Combining N-representability conditions on a budget: 8 electrons in 6 orbitals of nitric acid with its H–O1–N–O3 dihedral at 120°

Nitric acid (HNO₃, SMILES O[N+](=O)[O-], with its heavy atoms numbered from the left), turned about its O1–N bond so that the dihedral H–O1–N–O3 is 120° (from 0°). Bond lengths in Å: N–O3 1.19; N–O4 1.18. We keep 8 electrons in 6 localized RHF/6-31G orbitals, and freeze the other 24. Filled in the mean field: 1 = σ(N–O3), 2 = s(O3), 3 = π(N–O4), 4 = π(N–O3). Empty: 5 = π*(O3–N–O4), 6 = σ*(N–O3).

H = Σ h_pq E_pq + ½ Σ (pq|rs)(E_pq E_rs − δ_qr E_ps), where E_pq = a_p†a_q + b_p†b_q, and a and b annihilate up and down electrons. Our bounds are for this finite model, defined by these rounded integrals, with h_pq = h_qp, (pq|rs) = (qp|rs) = (rs|pq) and all others zero. Repulsion integrals under 12 were replaced by their mean field. All energies are in millihartree.
h11 = −5415, h22 = −4633, h33 = −3205, h44 = −4250, h55 = −3497, h66 = −3881, h12 = −368, h13 = 4, h16 = 297, h23 = 1, h24 = 2, h26 = 204, h34 = −164, h35 = 463, h45 = −310, h56 = 12
(11|11) = 912, (11|22) = 558, (11|33) = 392, (11|44) = 631, (11|55) = 559, (11|66) = 809, (22|22) = 864, (22|33) = 260, (22|44) = 623, (22|55) = 434, (22|66) = 611, (33|33) = 615, (33|44) = 338, (33|55) = 491, (33|66) = 385, (44|44) = 611, (44|55) = 492, (44|66) = 621, (55|55) = 545, (55|66) = 551, (66|66) = 784
(12|12) = 22, (14|14) = 62, (15|15) = 27, (16|16) = 201, (24|24) = 89, (25|25) = 43, (26|26) = 62, (34|34) = 34, (35|35) = 144, (45|45) = 145, (46|46) = 32, (56|56) = 34
(11|12) = 26, (11|26) = −96, (11|34) = 44, (11|35) = −132, (11|45) = 18, (22|16) = −157, (22|26) = 64, (22|34) = −39, (22|35) = −88, (22|45) = 194, (33|16) = 67, (33|26) = −35, (33|35) = 100, (33|45) = −99, (44|12) = 26, (44|16) = −71, (44|26) = −32, (44|35) = −100, (44|45) = 98, (55|16) = 45, (55|26) = −44, (55|34) = 30, (55|35) = −42, (55|45) = −43, (66|12) = 17, (66|16) = −34, (66|26) = −64, (66|34) = 28, (66|35) = −122, (66|45) = 44
(12|16) = −38, (12|26) = −24, (12|45) = 22, (13|14) = 14, (13|15) = −15, (13|56) = −13, (14|24) = 35, (14|25) = 29, (14|36) = 19, (14|56) = −41, (15|24) = 13, (15|46) = −25, (15|56) = 14, (16|26) = −19, (16|34) = 52, (16|35) = −19, (16|45) = −130, (23|24) = −19, (23|25) = −14, (24|25) = 60, (24|46) = −20, (24|56) = −15, (25|56) = −16, (26|34) = −15, (26|35) = 14, (26|45) = 25, (34|35) = −47, (34|45) = −49, (36|56) = −16

What is the best lower bound on the energy E of the lowest singlet that we can find, if the conditions that we add to P, Q and G may cost 1200 in all? The variational 2-RDM (two-electron reduced density matrix) lower bound, or bootstrap, is a semidefinite program. Its unknowns are the one- and two-body moments (expectation values), and it minimizes ⟨H⟩ under conditions that the true state meets. The moments that it finds, the minimizer, need not be those of any state. They can be taken real, and averaged over spin rotations. We start with the sum rules ⟨N⟩ = 8, ⟨E_pq N⟩ = 8⟨E_pq⟩ and ⟨S²⟩ = 0, and with ⟨O†O⟩ ≥ 0 for every O that removes two electrons (the P condition), adds two (Q) or moves one (G).

For orbital 1, say, α1 = a1†a1, β1 = b1†b1, α1′ = 1 − α1, n1 = E11, m1 = 2 − n1, S1 is its spin, and z1, s1 and d1 project on zero, single and double occupation. A configuration lists the number of electrons in each orbital. The upper bound comes from a trial state, here the lowest singlet eigenvector, at −21294.524. Its main configurations, with their weights rounded down, are 222200 93.3%, 220220 1.9%, 222020 1.9%, 122111 0.94%, 221120 0.46%, 222110 0.38%. Numbers are computed in floating point unless they are called proved. Proved bounds are rounded outwards. Unproved energies and gains can be off by 1 in their last digit, as we round them so that they add up. Working uses the printed numbers, an expectation value given without working uses the unrounded moments, and a 0 may be a small number rounded.

P, Q and G give −21297.656, which leaves a gap of 3.132. We show a few of the moments, rounded, in units of 10⁻⁵. We mostly pick ones that differ a lot from the trial state's, or that a test below depends on.
moment | meaning | trial state | minimizer
z3 | π(N–O4) empty | 2009 | 2104
z4 | π(N–O3) empty | 2017 | 2304
m1n6 | holes in σ(N–O3) times electrons in σ*(N–O3) | 2682 | 3052
n5n6 | electrons in π*(O3–N–O4) times electrons in σ*(N–O3) | 1473 | 2302
S5·S6 | spin correlation of π*(O3–N–O4) and σ*(N–O3) | −328 | −463
E54² | a pair from π(N–O3) to π*(O3–N–O4) | −27037 | −28307
E61² | a pair from σ(N–O3) to σ*(N–O3) | −12201 | −13313
Against the trial state, the minimizer changes the terms of H that move no electrons by +5.37. Among the others, it saves most on moving a pair from σ(N–O3) to σ*(N–O3) (−2.23), then a pair from π(N–O3) to π*(O3–N–O4) (−1.84), then two electrons from σ(N–O3) and π(N–O3) to π*(O3–N–O4) and σ*(N–O3) (−1.03).

Erdahl's T1 condition is ⟨O†O + OO†⟩ ≥ 0 for any sum O of products of three annihilators. The three-body terms cancel. T2 is like T1, but for products of a creator followed by two annihilators. The negative eigenvalues of the whole T1 matrix, over spin orbitals, add up to −1932 in those units, with most weight on products of the orbitals 455 (19%), 355 (16%), 456 (12%) and 146 (10%). Those of T2 add up to −19285, led by 5†46 (5%), 5†16 (5%), 4†45 (4%) and 4†46 (3%).

To find the numbered tests, we scan thousands of simple inequalities at the minimizer, and pick a few that it breaks, favouring short ones with a large estimated gain.

(1) This tests the spins and occupations of π(N–O4), π(N–O3) and π*(O3–N–O4) with the T2 operators u = b3†a3a5, v = b4†a4a5 and w = b1†a1a5, writing (u,v) for ⟨u†v + vu†⟩.
(u,u) = ⟨α3β3′α5 + α3′β3α5′⟩ = ⟨½ m3 − z3 + ⅔ S3·S5⟩ = ½(4802) − 2104 + ⅔(−105) = 227
(v,v) = ⟨α4β4′α5 + α4′β4α5′⟩ = ⟨½ m4 − z4 + ⅔ S4·S5⟩ = ½(6371) − 2304 + ⅔(−928) ≈ 263
(w,w) = ⟨α1β1′α5 + α1′β1α5′⟩ = ⟨½ m1 − z1 + ⅔ S1·S5⟩ = ½(2006) − 487 + ⅔(236) ≈ 673
(u,v) = ⟨−a3†b4†b3a4⟩ = ⟨⅔ S3·S4⟩ = ⅔(−398) ≈ −265
(u,w) = ⟨−a1†b3†b1a3⟩ = ⟨⅔ S1·S3⟩ = ⅔(8) ≈ 5.3
(v,w) = ⟨−a1†b4†b1a4⟩ = ⟨⅔ S1·S4⟩ = ⅔(−304) ≈ −203
For O = 3u + 3v + w, (O,O) = 9(227) + 9(263) + 673 + 18(−265) + 6(5.3) + 6(−203) ≈ −873, which is impossible. The trial state gives 124.

(2) An odd number of electrons in π*(O3–N–O4) leaves a net spin. With Y = n5 − 1 and T = 2 S3 + 2 S4 + S5, Y + 2Tz is odd, so its square is at least 1, and averaging over rotations gives 3Y² + 4T² ≥ 3.
⟨Y²⟩ = ⟨1 − n5 + 2 d5⟩ = 100000 − 11151 + 2(4740) = 98329
⟨T²⟩ = ⟨3 s3 + 3 s4 + ¾ s5 + 8 S3·S4 + 4 S3·S5 + 4 S4·S5⟩ = 3(595) + 3(1763) + ¾(1670) + 8(−398) + 4(−105) + 4(−928) = 1010.5
⟨3Y² + 4T² − 3⟩ = 3(98329) + 4(1010.5) − 300000 = −971, which is impossible. The trial state gives 1767.

(3) This tests the amplitude for moving two electrons from σ(N–O3) and π*(O3–N–O4) to π(N–O3) and σ*(N–O3) with the T2 operators u = b3†a3a5, v = b4†a4a5 and w = b1†a4a6.
(u,u) = ⟨α3β3′α5 + α3′β3α5′⟩ = ⟨½ m3 − z3 + ⅔ S3·S5⟩ = ½(4802) − 2104 + ⅔(−105) = 227
(v,v) = ⟨α4β4′α5 + α4′β4α5′⟩ = ⟨½ m4 − z4 + ⅔ S4·S5⟩ = ½(6371) − 2304 + ⅔(−928) ≈ 263
(w,w) = ⟨β1′α4α6 + β1α4′α6′⟩ = ⟨½ m4 − ¼ m1m4 + ¼ m1n6 − ¼ m4n6 + ⅓ S1·S4 + ⅓ S1·S6 + ⅓ S4·S6⟩ = ½(6371) − ¼(1385) + ¼(3052) − ¼(1884) + ⅓(−304) + ⅓(−692) + ⅓(308) ≈ 2902
(u,v) = ⟨−a3†b4†b3a4⟩ = ⟨⅔ S3·S4⟩ = ⅔(−398) ≈ −265
(u,w) = 0
(v,w) = ⟨−a6†b4†b1a5⟩ = ⟨−⅓ E41E65 − ⅙ E61E45⟩ = −⅓(3198) − ⅙(−3763) ≈ −439
For O = 7u + 7v + w, (O,O) = 49(227) + 49(263) + 2902 + 98(−265) + 14(0) + 14(−439) = −5204, which is impossible. The trial state gives 991.

(4) An odd number of electrons in σ(N–O3), s(O3), π*(O3–N–O4) and σ*(N–O3) leaves a net spin. With Y = m1 + m2 + n5 − n6 − 1 and T = S1 + S2 + S5 + S6, Y + 2Tz is odd, so 3Y² + 4T² ≥ 3.
⟨Y²⟩ = ⟨1 − m1 − m2 − n5 + 3 n6 + 2 z1 + 2 z2 + 2 d5 + 2 d6 + 2 m1m2 + 2 m1n5 − 2 m1n6 + 2 m2n5 − 2 m2n6 − 2 n5n6⟩ = 100000 − 2006 − 467 − 11151 + 3(2496) + 2(487) + 2(139) + 2(4740) + 2(636) + 2(140) + 2(1587) − 2(3052) + 2(498) − 2(687) − 2(2302) = 98236
⟨T²⟩ = ⟨¾ s1 + ¾ s2 + ¾ s5 + ¾ s6 + 2 S1·S2 + 2 S1·S5 + 2 S1·S6 + 2 S2·S5 + 2 S2·S6 + 2 S5·S6⟩ = ¾(1032) + ¾(189) + ¾(1670) + ¾(1225) + 2(−22) + 2(236) + 2(−692) + 2(8) + 2(−125) + 2(−463) = 971
⟨3Y² + 4T² − 3⟩ = 3(98236) + 4(971) − 300000 = −1408, which is impossible. The trial state gives 2023. Mixing in 1408/3431 ≈ 41% of the trial state would repair it, so alone it can close at most that much of the gap.

Braces limit O to some orbitals. Three sets in braces give the orbitals for each of O's three factors. Doublet or quartet limits O to that spin. We can ask that a few orbitals have a positive reduced density matrix, with only the electron numbers and spins that the other orbitals can complete. Its higher moments are new unknowns, shared with any other condition on those orbitals.
A condition's cost is its number of Lagrange multipliers: one for an equation or inequality, and r(r + 1)/2 for each spin block with r rows, which makes 2034 for P, Q and G. Its least eigenvalue is that of its matrix at the current minimizer, in the moments' units, with a row for each distinct product of operators. Its gain is the rise in the bound when we add it and solve again. A density matrix has a row for each allowed state. Higher moments are chosen to make the least eigenvalue as large as possible, even where kept conditions share them.
These are the candidates, each tried on its own. Some come from the tests. The others are of types drawn at random, with any orbitals picked from many choices for a large estimated gain, at this minimizer or at the one with another candidate added.
condition | cost | least eigenvalue | gain
(a) (4) alone | 1 | – | 0.034
(b) density matrix of {3,4,5} | 91 | −11 | 0.207
(c) density matrix of {1,2,4} | 91 | −3.9 | 0.119
(d) quartet T1 | 210 | 24 | 0.000
(e) T1 on {3,4,5,6} | 220 | −185 | 0.230
(f) T2 on {1,2,4,6}†{1}{4,5,6} | 378 | −81 | 0.294
(g) T2 on {3,4}†{1,6}{3,4,5} | 378 | −156 | 0.268
(h) T2 on {1,2,6} | 423 | −23 | 0.053

Do the gains add? We try some pairs.
conditions | cost | sum of their gains | gain together
(a) and (c) | 92 | 0.153 | 0.186
(a) and (d) | 211 | 0.034 | 0.034
(a) and (e) | 221 | 0.264 | 0.230
(a) and (h) | 424 | 0.087 | 0.103
(b) and (d) | 301 | 0.207 | 0.207
(b) and (e) | 311 | 0.437 | 0.279
(b) and (g) | 469 | 0.475 | 0.332
(c) and (d) | 301 | 0.119 | 0.119
(c) and (h) | 514 | 0.172 | 0.128
(d) and (g) | 588 | 0.268 | 0.268
(e) and (f) | 598 | 0.524 | 0.442
(f) and (h) | 801 | 0.347 | 0.353
Of these pairs, (b) and (e) overlap most, by 0.158. (a) and (c) help each other most, by 0.033.

These are all the combinations that fit the budget and leave no room for another candidate.
conditions | cost | sum of their gains | gain together
(a), (b), (c), (d), (e) and (f) | 991 | 0.884 | 0.650
(a), (b), (c), (d), (e) and (g) | 991 | 0.858 | 0.543
(a), (b), (c), (d), (e) and (h) | 1036 | 0.643 | 0.413
(a), (b), (c), (d), (f) and (g) | 1149 | 0.922 | 0.650
(a), (b), (c), (d), (f) and (h) | 1194 | 0.707 | 0.598
(a), (b), (c), (d), (g) and (h) | 1194 | 0.681 | 0.472
(a), (b), (c), (e), (f) and (g) | 1159 | 1.152 | 0.697
(a), (b), (e), (f) and (h) | 1113 | 0.818 | 0.552
(a), (b), (e), (g) and (h) | 1113 | 0.792 | 0.465
(a), (c), (e), (f) and (h) | 1113 | 0.730 | 0.621
(a), (c), (e), (g) and (h) | 1113 | 0.704 | 0.541
(a), (d), (e), (f) and (g) | 1187 | 0.826 | 0.514
(a), (f), (g) and (h) | 1180 | 0.649 | 0.472
We keep (a), (b), (c), (e), (f) and (g). Adding up the separate gains would have made the same choice.

The gap is now 2.435. What is still wrong with the minimizer?
moment | meaning | trial state | minimizer
n5 | electrons in π*(O3–N–O4) | 10726 | 11112
z1 | σ(N–O3) empty | 395 | 424
n5n6 | electrons in π*(O3–N–O4) times electrons in σ*(N–O3) | 1473 | 1884
E41E65 | electrons from σ(N–O3) to π(N–O3) and from π*(O3–N–O4) to σ*(N–O3) | 2874 | 3254
E51E64 | electrons from σ(N–O3) to π*(O3–N–O4) and from π(N–O3) to σ*(N–O3) | −3390 | −2665
Against the trial state, the minimizer changes the terms of H that move no electrons by +4.93. Among the others, it saves most on moving two electrons from σ(N–O3) and π(N–O3) to π*(O3–N–O4) and σ*(N–O3) (−1.61), then a pair from π(N–O3) to π*(O3–N–O4) (−1.55), then a pair from σ(N–O3) to σ*(N–O3) (−0.93).

The negative eigenvalues of T1 add up to −581, led by 166 (17%), 156 (16%), 456 (12%) and 355 (12%). Those of T2 add up to −11787, led by 4†15 (4%), 5†46 (3%), 4†16 (3%) and 5†56 (3%).

(5) This tests the amplitude for moving two electrons from σ(N–O3) and π*(O3–N–O4) to π(N–O3) and σ*(N–O3) with the T2 operators u = b1†a1a6, v = b2†a2a6 and w = b4†a1a5.
(u,u) = ⟨α1β1′α6 + α1′β1α6′⟩ = ⟨½ m1 − z1 + ⅔ S1·S6⟩ = 92
(v,v) = ⟨α2β2′α6 + α2′β2α6′⟩ = ⟨½ m2 − z2 + ⅔ S2·S6⟩ = 34
(w,w) = ⟨α1β4′α5 + α1′β4α5′⟩ = ⟨½ m1 − ¼ m1m4 − ¼ m1n5 + ¼ m4n5 + ⅓ S1·S4 + ⅓ S1·S5 + ⅓ S4·S5⟩ = 2736
(u,v) = ⟨−a1†b2†b1a2⟩ = ⟨⅔ S1·S2⟩ = −30
(u,w) = ⟨−a6†b4†b1a5⟩ = ⟨−⅓ E41E65 − ⅙ E61E45⟩ = −466
(v,w) = 0
For O = 6u + 4v + w, (O,O) = 36(92) + 16(34) + 2736 + 48(−30) + 12(−466) + 8(0) = −440, which is impossible. The trial state gives 672.

T2′ extends T2 by letting each of its two squares add its own single annihilators, on any of the same orbitals, to O.
Leaving out each addition in turn would lose 0.000, 0.001, 0.179, 0.047, 0.154 and 0.047. So (4) could now be dropped. For comparison, P, Q and G would leave 2.023 with all of T1 at a cost of 2695, or 0.135 with all of T2′ at a cost of 30201.

For the conditions that we kept, the Lagrange multipliers write H as a constant plus terms with nonnegative expectation values (a sum-of-squares certificate, too long to print). Rounding them and the trial state, checking in exact arithmetic and rounding the result outwards proves −21296.959 ≤ E ≤ −21294.523.
Evaluating the certificate in the trial state shows where the remaining gap is, rounded so as to add up: 0.095 in P, 0.455 in Q, 1.356 in G, 0.007 in the density matrix of {3,4,5}, 0.061 in the density matrix of {1,2,4}, 0.102 in T1 on {3,4,5,6}, 0.253 in T2 on {1,2,4,6}†{1}{4,5,6} and 0.106 in T2 on {3,4}†{1,6}{3,4,5}. The other condition has under 0.001.